The one-dimensional exponential model of H₂

Two electrons on a continuous line repel by w(r) = exp(−r/3), in atomic units. Fixed nuclei of charges 1 and 1 at x = −1.5 and 1.5 attract each with v(x) = −exp(−|x + 1.5|/3) − exp(−|x − 1.5|/3). E is the lowest singlet, and E′ the lowest triplet. Nuclear repulsion is not included.

Bounds, including those on v, orbital energies and Onsager's cost, are rounded outwards (lower ones down, upper ones up). Gaps and the percentage recovered come from the printed numbers.

Cutting the line at ±11 with Neumann conditions can only lower E, and v ≥ −0.058 outside. With one or two electrons out there, their repulsion dropped and the rest bounded as below, the energy is at least −1.152 − 0.058 = −1.210 or −2 × 0.058 = −0.116. So a lower bound for |x| < 11 holds on the whole line, up to −1.210.

At the nuclei, v(1.5) = −exp(−1) − 1 = −1.368. Inside the cuts, orbitals 1 to 5 have energies of at least −1.152, −0.879, −0.539, −0.340, −0.189. Dropping w gives E ≥ −2 × 1.152 = −2.304.

Onsager: w is positive definite, so the two electrons with countercharges 0.8 and 0.8 at −1.5 and 1.5 have energy ≥ 0, self-terms included. In place of their repulsion, v becomes −0.2 exp(−|x + 1.5|/3) − 0.2 exp(−|x − 1.5|/3), at a cost of ½(2 + 0.8² + 0.8²)w(0) + 0.64w(3) ≤ 1.876. The new levels inside the cuts give E ≥ −2 × 0.196 − 1.876 = −2.268, recovering 6% of w's effect (about 0.560).

A preliminary trial state gives E ≤ −1.74. Bazley's inequality w ≥ P[P(w + c)⁻¹P]⁻¹P − c holds for any projection P and shift c > 0. If P keeps the orbital products with energy under the cutoff −1.74 + c, all others stay at or above −1.74, and a finite matrix gives the bound. For the orbitals (1,1) alone, ⟨w⟩ ≈ 0.640 would become 1/1.125 − 0.3 ≈ 0.589 at c = 0.3. The cutoff −1.44 keeps five singlets and gives −1.745. The best trial state's main configurations in the first eight orbitals have these uncertified weights.
orbitals | energy | in that matrix's lowest state | in the best trial state
(1,1) | −2 × 1.152 = −2.304 | 0.8346 | 0.8308
(2,2) | −2 × 0.879 = −1.758 | 0.0968 | 0.0986
(1,3) | −1.152 − 0.539 = −1.691 | 0.0686 | 0.0702
(1,5) | −1.152 − 0.189 = −1.341 | left out | 0.0003
all others | – | under 0.0005 | 0.0001

Rayleigh–Ritz with walls at ±11 gives upper bounds, and gaps are relative to w's effect, 0.560.
c | cutoff | Neumann states | lower | upper | gap | time
0.3 | −1.44 | 5 | −1.7442 | −1.7430 | 0.21% | 40 ms
0.7 | −1.04 | 13 | −1.74389 | −1.74339 | 0.089% | 40 ms
1.5 | −0.24 | 36 | −1.74372 | −1.74347 | 0.045% | 40 ms
3 | 1.26 | 101 | −1.743641 | −1.743553 | 0.016% | 60 ms
10 | 8.26 | 385 | −1.7436057 | −1.7435973 | 0.0015% | 0.21 s
So −1.7436057 ≤ E ≤ −1.7435973. The trial state has ⟨w⟩ ≈ 0.462 and largest natural occupations 1.799, 0.197, 0.004, under 0.001, with 1.00 and 1.00 electrons nearest to x = −1.5 and 1.5.

The same method encloses the other state.
state | bound without w (inside the cuts) | main orbitals and weight | lower | upper | minus E
lowest triplet | −2.031 | (1,2), 94% | −1.658848 | −1.658828 | [0.0847493, 0.0847777]

Moving the two nuclei gives:
distance | nuclear repulsion | that plus E | E′ − E
2 | w(2) = 0.5134 | [−1.40918, −1.40916] | [0.18506, 0.18508]
2.5 | w(2.5) = 0.4346 | [−1.39461, −1.39459] | [0.13024, 0.13027]
3 | w(3) = 0.36787944 | [−1.3757263, −1.3757178] | [0.0847493, 0.0847777]
3.5 | w(3.5) = 0.3114 | [−1.35840, −1.35839] | [0.05079, 0.05082]
4.5 | w(4.5) = 0.2231 | [−1.33717, −1.33716] | [0.01443, 0.01446]
The total rises at each step outwards.